A perturbation series with a proved remainder for a linear rotor in an axial field

A linear rotor has H = L² + V with V = gP and P = −2 cos θ + cos³θ, in units of its rotational constant. E₀ is its lowest energy with L_z = 1. Enclose E₀ for every g ≥ 0.

Bounds are rounded outwards (lower ones down, upper ones up). Percentage gaps come from the rounded numbers as printed.

Writing ψ = f(θ) sin θ e^(iϕ) turns H into −∇² + V on f, where ∇²f = f″ + 3f′ cot θ, with weight sin³θ, and V gains the constant 2. Put c = cos θ ∈ [−1, 1].

For W = w(c) sin θ, E₀ lies between the extremes of the local energy of exp(−∫W), U = V + div W − W², where div W = 4cw − (1 − c²)dw/dc. Expand W = gW₁ + g²W₂, and make U constant order by order. At order k, div Wₖ must be a source's mean minus that source, where ⟨cⁿ⁺²⟩/⟨cⁿ⟩ = (n + 1)/(n + 5) and odd moments vanish.

Order 1. The source is P = c³ − 2c, with mean 0. So div W₁ = 2c − c³ and W₁ = (5/12 − c²/6) sin θ.

Order 2. The source is −W₁² = c⁶/36 − c⁴/6 + 5c²/16 − 25/144, with mean 1/756 − 1/70 + 1/16 − 25/144 = −67/540. So div W₂ = −c⁶/36 + c⁴/6 − 5c²/16 + 107/2160 and W₂ = (−c⁵/324 + 7c³/324 − 107c/2160) sin θ.

What remains is U = 2 − 67g²/540 + g³A − g⁴W₂², with A = −2W₁W₂ = c⁹/972 − 7c⁷/648 + 287c⁵/6480 − 2947c³/38880 + 107c/2592. Now
  38880A + 65619/128 = (c + 1/2)²[(1 − c)[(c + 1)[(1 − c)[(c + 1)[(1 − c)[40(c + 1)(1 − c) + 270] + 10] + 1519/2] + 80] + 5703/8] + 5703/32] + 3573c²/32 ≥ 0
  65619/128 − 38880A = (c − 1/2)²[(c + 1)[(1 − c)[(c + 1)[(1 − c)[(c + 1)[40(c + 1)(1 − c) + 270] + 10] + 1519/2] + 80] + 5703/8] + 5703/32] + 3573c²/32 ≥ 0
and as |cⁿ sin θ| ≤ √(nⁿ/(n + 1)ⁿ⁺¹), |W₂| ≤ (1/6480)(125√5/54 + 105√3/4 + 321/2) ≤ √(1/941). So
  2 − 67g²/540 − 7291g³/552960 − g⁴/941 ≤ E₀ ≤ 2 − 67g²/540 + 7291g³/552960

At three couplings, the last bounds on E₀ and their gap as a share of the second-order term are
g | lower | upper | numerical (uncertified) | size of that term | gap
1/4 | 1.99203 | 1.99246 | 1.99226 | 0.00775 | 5.5%
1 | 1.8616 | 1.8892 | 1.8784 | 0.124 | 22%
4 | −1.11 | 0.86 | 0.42 | 1.99 | 99%